Two fermions and an impurity in a one-dimensional trap

Two identical fermions A of mass 6 and an atom B of mass 1 move on a continuous line, each in a harmonic trap with ħ = ω = 1. Pairs repel by gδ(x − x′), with g(AB) = 3. E is the lowest level of even parity of the internal motion, without the centre of mass's ½.

Bounds are rounded outwards (lower ones down, upper ones up). Gaps come from the printed numbers.

In mass-scaled coordinates this is a plane oscillator, where a pair of reduced mass μ makes a δ line of strength γ = g√μ: 3√(6/7) = 2.7775 for AB. Each ordering fills a wedge of angle φ, with cos²φ = 3 × (6/7)/6² = 1/14 (74.50°) for AAB and cos²φ = (6/7) × (6/7)/1² = 36/49 (31.00°) for ABA. Free levels are 3, 5, 5, 7, 7, 7, 9, 9, …, and hard cores on all three pairs give 1 + 180°/74.50° in AAB, so 3 ≤ E ≤ 3.417.

In the free state with (1, 1) quanta along and across AA, √π V = 2 × 2.7775 × 39/196 ≈ 1.105, so first order estimates 3 + 1.105/√π = 3.623, beyond even the hard-core value.

Weinstein weakens each line by letting it act on only n Hermite modes. With G their free resolvent, each negative eigenvalue of 1/γ + G(ε) is a level lifted above ε. Take ε = 3.12 and the mode exp(−x²/2), which leaves 2.62 for the motion across. On one line G = Γ(−1.06)/2Γ(−0.56) = −2.2708. Between lines √π G = Σⱼ C(2j, j) 4⁻ʲ cos²ʲφ/(2j + 1 − ε):
AB and the other AB: −1/2.12 − (18/49)/0.12 + (486/2401)/1.88 + 0.124/3.88 + 0.0797/5.88 + …, so the whole series gives G = −1.8981.
On the normalized difference of the AB modes, 1/γ + G = 0.3600 − 2.2708 + 1.8981 ≈ −0.013. Of one free level under 3.12, none can stay, so E ≥ 3.12. At 3.17, 0.173 lifts zero of one, too few.

Rayleigh–Ritz with polynomials in each wedge's polar coordinates gives upper bounds. Gaps are relative to the shift from 3, about 0.254.
n | trial functions | lower | upper | gap | time
1 | hard cores | 3.12 | 3.42 | 118% | 40 ms
2 | 10 | 3.253 | 3.270 | 6.7% | 60 ms
4 | 36 | 3.254376 | 3.254461 | 0.033% | 70 ms
8 | 78 | 3.2544325 | 3.2544375 | 0.0020% | 0.11 s
16 | 170 | 3.25443670 | 3.25443712 | 0.00017% | 0.24 s
So 3.25443670 ≤ E ≤ 3.25443712.

The same methods enclose the other low levels of this symmetry.
level | free | bounds (lower at n = 8) | all cores hard
second | 5 | [5.234271, 5.234291] | 3 + 180°/74.50° ≈ 5.416 in AAB
third | 5 | [5.569235, 5.569236] | 1 + 360°/74.50° ≈ 5.832 in AAB
fourth | 7 | [7.219233, 7.219289] | 5 + 180°/74.50° ≈ 7.416 in AAB
fifth | 7 | [7.541082, 7.541085] | 3 + 360°/74.50° ≈ 7.832 in AAB
sixth | 7 | [7.854327, 7.854369] | 1 + 540°/74.50° ≈ 8.248 in AAB

Scaling all couplings:
g(AB) | lower at n = 16 | upper
0.3 | 3.0547405 | 3.0547406
1.5 | 3.1818486 | 3.1818487
6 | 3.3166266 | 3.3166279
30 | 3.3918031 | 3.3918074